A sum of squares for the transverse-field Ising model on the complete bipartite graph of 2 + 3 sites

Each site has a spin ½ with Pauli matrices X, Y, Z, and a string is a product of these. Enclose the lowest eigenvalue E₀ of
  (a) H = −4Z₁Z₃ − Z₁Z₄ − Z₁Z₅ − Z₂Z₃ − 4Z₂Z₄ − Z₂Z₅ − 2X₁ − 2X₂ − 4X₃ − 4X₄ − 5X₅
  (b) H = −Z₁Z₃ − Z₁Z₄ − Z₁Z₅ − Z₂Z₃ − Z₂Z₄ − Z₂Z₅ − 2X₁ − 2X₂ − 2X₃ − 2X₄ − 2X₅

Bounds are rounded outwards (lower ones down, upper ones up). Unless stated otherwise, percentages come from the rounded numbers as printed.

(a) Giving each term its own lowest eigenvalue, E₀ ≥ −29. The aim is to write the energy as a constant plus squares A†A, whose means cannot be negative. H is unchanged by the site permutation (1 2)(3 4). Average the ground state over the group that this generates, and write ≃ between operators that then have equal means. Then H ≃ −8Z₁Z₃ − 2Z₁Z₄ − 2Z₁Z₅ − 4X₁ − 8X₃ − 5X₅. In A†A, two strings with real coefficients leave a cross term only if they commute, and a relative factor i reverses that. Take
  A₁ = 4 − Z₂Z₃ − 5X₂ + 2iZ₁Y₄ − 4iZ₂Y₄ − Z₁Z₂
    A₁†A₁ = 63 − 8Z₂Z₃ − 40X₂ − 24Z₁Z₂ + 2Z₁Z₃ + 40Y₂Y₄ ≃ 63 − 8Z₁Z₄ − 40X₁ − 24Z₁Z₂ + 2Z₁Z₃ + 40Y₁Y₃
  A₂ = 5 − Z₁Z₅ − Z₂Z₅ − 5X₅
    A₂² = 52 − 10Z₁Z₅ − 10Z₂Z₅ − 50X₅ + 2Z₁Z₂ ≃ 52 − 20Z₁Z₅ − 50X₅ + 2Z₁Z₂
  A₃ = 5Z₁ − 8Z₃ + Z₂ − 2iY₁ + 5iY₃
    A₃†A₃ = 119 − 80Z₁Z₃ + 10Z₁Z₂ − 20X₁ − 16Z₂Z₃ − 80X₃ − 20Y₁Y₃ ≃ 119 − 80Z₁Z₃ + 10Z₁Z₂ − 20X₁ − 16Z₁Z₄ − 80X₃ − 20Y₁Y₃
Let W = A₁†A₁ + 2A₂² + 2A₃†A₃, and compare it with the energy term by term:
operator | coefficient in W | in 20H
Z₁Z₃ | 2 + 2·(−80) = −158 | −160
Z₁Z₄ | −8 + 2·(−16) = −40 | −40
Z₁Z₅ | 2·(−20) = −40 | −40
X₁ | −40 + 2·(−20) = −80 | −80
X₃ | 2·(−80) = −160 | −160
X₅ | 2·(−50) = −100 | −100
Z₁Z₂ | −24 + 2·2 + 2·10 = 0 | 0
Y₁Y₃ | 40 + 2·(−20) = 0 | 0
1 | 63 + 2·52 + 2·119 = 405 | 0
So 20H ≃ W − 405 − 2Z₁Z₃. As ⟨W⟩ ≥ 0 and no string's mean exceeds 1 in size, E₀ ≥ (−405 − 2)/20 = −20.35.

For an upper bound, take these blocks side by side (unnormalized, with Z = 1 on ↑):
  3|↑↑⟩ + 2|↑↓⟩ + 3|↓↑⟩ + 7|↓↓⟩ on sites 1 and 3, with ⟨X₁⟩ = 46/71, ⟨Z₁⟩ = −45/71, ⟨X₃⟩ = 54/71, ⟨Z₃⟩ = −35/71, ⟨Z₁Z₃⟩ = 45/71
  3|↑↑⟩ + 2|↑↓⟩ + 3|↓↑⟩ + 7|↓↓⟩ on sites 2 and 4, with ⟨X₂⟩ = 46/71, ⟨Z₂⟩ = −45/71, ⟨X₄⟩ = 54/71, ⟨Z₄⟩ = −35/71, ⟨Z₂Z₄⟩ = 45/71
  3|↑⟩ + 4|↓⟩ on site 5, with ⟨X₅⟩ = 24/25, ⟨Z₅⟩ = −7/25
A term's mean is the product of its parts' means in the blocks. This gives ⟨H⟩ = −4·(45/71) − (−45/71)·(−35/71) − (−45/71)·(−7/25) − (−45/71)·(−35/71) − 4·(45/71) − (−45/71)·(−7/25) − 2·(46/71) − 2·(46/71) − 4·(54/71) − 4·(54/71) − 5·(24/25) ≤ −19.5262.

Hence −20.35 ≤ E₀ ≤ −19.5262, a gap of 4.2% of the trial energy's depth below the spectrum's mean (at 0). Numerically (uncertified) E₀ ≈ −20.0541, so the upper bound has 64% of the slack. Of the unrounded lower bound's slack in the ground state, in shares rounded to add up, the squares in turn hold 41%, 6%, 40%, and the leftover terms 13%.

(b) Term by term, E₀ ≥ −16. H is unchanged by the site permutations (3 4 5), (1 2) and (3 4). Average the ground state over the group that these generate, and write ≃ between operators that then have equal means. Then H ≃ −6Z₁Z₃ − 4X₁ − 6X₃. Take
  A₁ = 10 + Z₂Z₃ − 9X₁ − 3iY₁Z₃ − 4iZ₁Y₅ − 3Z₁Z₂
    A₁†A₁ = 216 + 20Z₂Z₃ − 180X₁ − 60Z₁Z₂ − 60Z₁Z₃ + 72Y₁Y₅ ≃ 216 − 40Z₁Z₃ − 180X₁ − 60Z₁Z₂ + 72Y₁Y₃
  A₂ = 5Z₁ − 10Z₃ + 3Z₂ − 2iY₁ + 9iY₃
    A₂†A₂ = 219 − 100Z₁Z₃ + 30Z₁Z₂ − 20X₁ − 60Z₂Z₃ − 180X₃ − 36Y₁Y₃ ≃ 219 − 160Z₁Z₃ + 30Z₁Z₂ − 20X₁ − 180X₃ − 36Y₁Y₃
Let W = A₁†A₁ + 2A₂†A₂:
operator | in W | in 60H
Z₁Z₃ | −40 + 2·(−160) = −360 | −360
X₁ | −180 + 2·(−20) = −220 | −240
X₃ | 2·(−180) = −360 | −360
Z₁Z₂ | −60 + 2·30 = 0 | 0
Y₁Y₃ | 72 + 2·(−36) = 0 | 0
1 | 216 + 2·219 = 654 | 0
So 60H ≃ W − 654 − 20X₁. Thus E₀ ≥ (−654 − 20)/60 = −337/30 ≥ −11.2334.

For an upper bound, start from the state with X₁ = X₂ = X₃ = X₄ = X₅ = 1. With c = cos θ and s = sin θ, U = exp(iθG/2) has U†PU = cP + i·sPG if P anticommutes with G. Apply U in turn for
  G = Z₁Y₃, c₁ = 24/25, s₁ = 7/25
  G = Z₁Y₄, c₂ = 24/25, s₂ = 7/25
  G = Y₂Z₄, c₃ = 24/25, s₃ = 7/25
  G = Z₁Y₅, c₄ = 24/25, s₄ = 7/25
Only products of the fixed strings have nonzero means in the starting state, so ⟨Z₁Z₃⟩ = s₁ = 7/25, ⟨Z₁Z₄⟩ = s₂ = 7/25, ⟨Z₁Z₅⟩ = s₄ = 7/25, ⟨Z₂Z₃⟩ = s₁s₂s₃ = 343/15625, ⟨Z₂Z₄⟩ = s₃ = 7/25, ⟨Z₂Z₅⟩ = s₂s₃s₄ = 343/15625, ⟨X₁⟩ = c₁c₂c₄ = 13824/15625, ⟨X₂⟩ = c₃ = 24/25, ⟨X₃⟩ = c₁ = 24/25, ⟨X₄⟩ = c₂c₃ = 576/625, ⟨X₅⟩ = c₄ = 24/25. This gives ⟨H⟩ = −7/25 − 7/25 − 7/25 − 343/15625 − 7/25 − 343/15625 − 2·(13824/15625) − 2·(24/25) − 2·(24/25) − 2·(576/625) − 2·(24/25) ≤ −10.5365.

Hence −11.2334 ≤ E₀ ≤ −10.5365, a gap of 6.6% of the trial energy's depth below the spectrum's mean (at 0). Numerically E₀ ≈ −10.8888, so the upper bound has 51% of the slack. The squares hold 68%, 19%, and the leftover terms 13%.